Ground-state bootstrap of coupled anharmonic modes

On the whole of ℝ³, with ħ = 1, H = ½(p_x² + p_y² + p_z²) + V and
  V = −x² + 0.1x⁴ + y² + 0.1y⁴ + 2z² + z⁴ − 0.1xyz + 0.5y²z + 0.5y²z².
Bound the ground energy E₀ on both sides.

Bounds, including derived ones, are rounded outwards (lower ones down, upper ones up). Widths, growth factors and percentages come from the printed numbers.

The ground state is invariant under (x, y) → (−x, −y). The partial derivatives of V are
  V_x = 0.4x³ − 0.1yz − 2x
  V_y = 0.4y³ + yz² − 0.1xz + yz + 2y
  V_z = y²z + 4z³ − 0.1xy + 0.5y² + 4z
Stationarity, ⟨[H, O]⟩ = 0, gives
  O = xp_x: ⟨p_x²⟩ = 0.4⟨x⁴⟩ − 0.1⟨xyz⟩ − 2⟨x²⟩
  O = yp_y: ⟨p_y²⟩ = 0.4⟨y⁴⟩ + ⟨y²z²⟩ − 0.1⟨xyz⟩ + ⟨y²z⟩ + 2⟨y²⟩
  O = zp_z: ⟨p_z²⟩ = ⟨y²z²⟩ + 4⟨z⁴⟩ − 0.1⟨xyz⟩ + 0.5⟨y²z⟩ + 4⟨z²⟩
  O = p_z: ⟨y²z⟩ + 4⟨z³⟩ − 0.1⟨xy⟩ + 0.5⟨y²⟩ + 4⟨z⟩ = 0
  O = xp_y − yp_x: −0.4⟨x³y⟩ + 0.4⟨xy³⟩ + ⟨xyz²⟩ − 0.1⟨x²z⟩ + ⟨xyz⟩ + 0.1⟨y²z⟩ + 4⟨xy⟩ = 0
So E₀ = ⟨ε⟩, with ε = 0.3x⁴ + 0.3y⁴ + 1.5y²z² + 3z⁴ − 0.25xyz + 1.25y²z − 2x² + 2y² + 4z².

Every state has ⟨O†O⟩ ≥ 0, and the ground state also has ⟨O†[H, O]⟩ ≥ 0, as O cannot lower its energy. For O = ∂_x + W, with a polynomial W, these are ⟨P⟩ ≥ 0 and ⟨N⟩ ≥ 0, where
  P = xV_x + W² − W_x, N = ½V_xx − 2WV_x + 0.5|∇W|², and likewise in the other variables.

From below:
  O = ∂_x + 0.1x: P₁ = 0.4x⁴ − 0.1xyz − 1.99x² − 0.1
  O = ∂_y + 1.5y + 0.1yz: P₂ = 0.4y⁴ + 1.01y²z² − 0.1xyz + 1.3y²z + 4.25y² − 0.1z − 1.5
  O = ∂_z + 2.3z + 0.2y²: P₃ = 0.04y⁴ + y²z² + 4z⁴ − 0.1xyz + 1.42y²z + 9.29z² − 2.3
  ε − 0.5P₁ − 0.5P₂ − 0.5P₃ = 0.1x⁴ + 0.08y⁴ + 0.495y²z² + z⁴ − 0.1xyz − 0.11y²z − 1.005x² − 0.125y² − 0.645z² + 0.05z + 1.95
This equals −0.8 + Σ vᵀGv, where the positive pivots of G's Gaussian elimination show that it is a sum of squares:
  v = (z², y², x², z, 1), G = [1, 0.2115, −0.0145, 0, −0.34; 0.2115, 0.08, 0, −0.033, −0.1125; −0.0145, 0, 0.1, 0, −0.5025; 0, −0.033, 0, 0.035, 0.025; −0.34, −0.1125, −0.5025, 0.025, 2.75], pivots ≈ 1.0, 0.035, 0.10, 0.0040, 0.036
  v = (yz, xz, y), G = [0.072, 0, −0.022; 0, 0.029, −0.05; −0.022, −0.05, 0.1], pivots ≈ 0.072, 0.029, 0.0071
Hence E₀ ≥ −0.8.

From above:
  O = ∂_x + 0.5x: N₄ = −0.4x⁴ + 0.1xyz + 2.6x² − 0.875
  O = ∂_y + 1.7y: N₅ = −1.36y⁴ − 3.4y²z² + 0.34xyz − 3.4y²z − 6.2y² + 0.5z² + 0.5z + 2.445
  O = ∂_z + 2.8z: N₆ = −5.6y²z² − 22.4z⁴ + 0.56xyz − 2.8y²z + 0.5y² − 16.4z² + 5.92
  −ε − 0.8N₄ − 0.3N₅ − 0.2N₆ = 0.02x⁴ + 0.108y⁴ + 0.64y²z² + 1.48z⁴ − 0.044xyz + 0.33y²z − 0.08x² − 0.24y² − 0.87z² − 0.15z − 1.2175
This equals −1.58 + Σ vᵀGv:
  v = (z², y², x², z, 1), G = [1.48, 0.22, −0.015, 0, −0.5; 0.22, 0.108, 0, 0.095, −0.145; −0.015, 0, 0.02, 0, −0.04; 0, 0.095, 0, 0.13, −0.075; −0.5, −0.145, −0.04, −0.075, 0.3625], pivots ≈ 1.5, 0.075, 0.020, 0.0097, 0.027
  v = (yz, xz, y), G = [0.2, 0, 0.07; 0, 0.03, −0.022; 0.07, −0.022, 0.05], pivots ≈ 0.20, 0.030, 0.0094
Hence E₀ ≤ 1.58.

Give weight 1 to x, y and z and weight 2 to each momentum. Both conditions, for all O up to a total weight, and stationarity, for products of two such O, form a semidefinite program in the moments. Its least and greatest ⟨H⟩ bound E₀, and its duals are checked exactly. The width between the bounds is relative to the zero-point energy, E₀ − min V ≈ 2.84.

constraints | free moments | lower | upper | width | seconds
⟨V⟩ with position moments only | 18 | −2.5001 | none | — | 0.02
weight 2, without ⟨O†[H, O]⟩ ≥ 0 | 16 | −0.67 | none | — | 0.03
weight 2 (13 operators) | 24 | −0.67 | 1.33 | 0.70 | 0.06
weight 3 (32 operators) | 68 | 0.23 | 1.17 | 0.33 | 0.4
weight 4 (71 operators) | 135 | 0.3358 | 0.67 | 0.12 | 5
weight 5 (140 operators) | 274 | 0.3436 | 0.372 | 0.010 | 71

Trial states give E₀ ≤ 0.3471 (Hartree product) and E₀ ≤ 0.3448 (24 oscillator states a variable).

With constraints left out at weight 3, each bound's distance from the opposite end of the best interval, [0.3436, 0.3448], grows by the factor in brackets:

restriction | lower | upper
no O above weight 2 mixes three variables | 0.23 (×1.0) | 1.17 (×1.0)
⟨O†O⟩ only without momenta | −1.45 (×16) | 1.30 (×1.2)
⟨O†[H, O]⟩ ≥ 0 only to weight 2, stationarity kept | −0.67 (×8.8) | 1.33 (×1.2)
⟨O†O⟩ only to weight 2 | −0.67 (×8.8) | 1.33 (×1.2)
no O of weight 3 acts on x | −0.57 (×8.0) | 1.17 (×1.0)

The same constraints bound other means. The further columns are uncertified.

mean of | certified at weight 3 | a loose optimum at weight 2, without ⟨O†[H, O]⟩ ≥ 0 | Hartree product state
z | [−0.0246, −0.0223] | −0.024 | −0.024
x² | [1.7, 4.6] | 5.03 | 4.36
y² | [0.3145, 0.3161] | 0.33 | 0.31
z² | [0.1947, 0.1970] | 0.22 | 0.20
xy | [−0.014, 0.001] | −0.0064 | 0 within 10⁻⁴
y²z² | [0.0602, 0.0628] | 0.070 | 0.062
x²z² | [0.33, 0.93] | 1.11 | 0.86
x⁴ | [9, 26] | 25.26 | 23.86
p_x² | [0.14, 0.93] | 0.050 | 0.82

The covariance of x and y is in [−0.014, 0.001], which leaves its sign open. The variance of y is at least 0.314, so the dipole sum rule makes its polarizability at least 4 × 0.314² ≥ 0.394. A Gaussian with variances 0.27, 0.31 and 0.19, centred at (−2, 0, −0.02), gives E₀ ≤ 0.3788, above the best upper bound by 1.2% of the zero-point energy.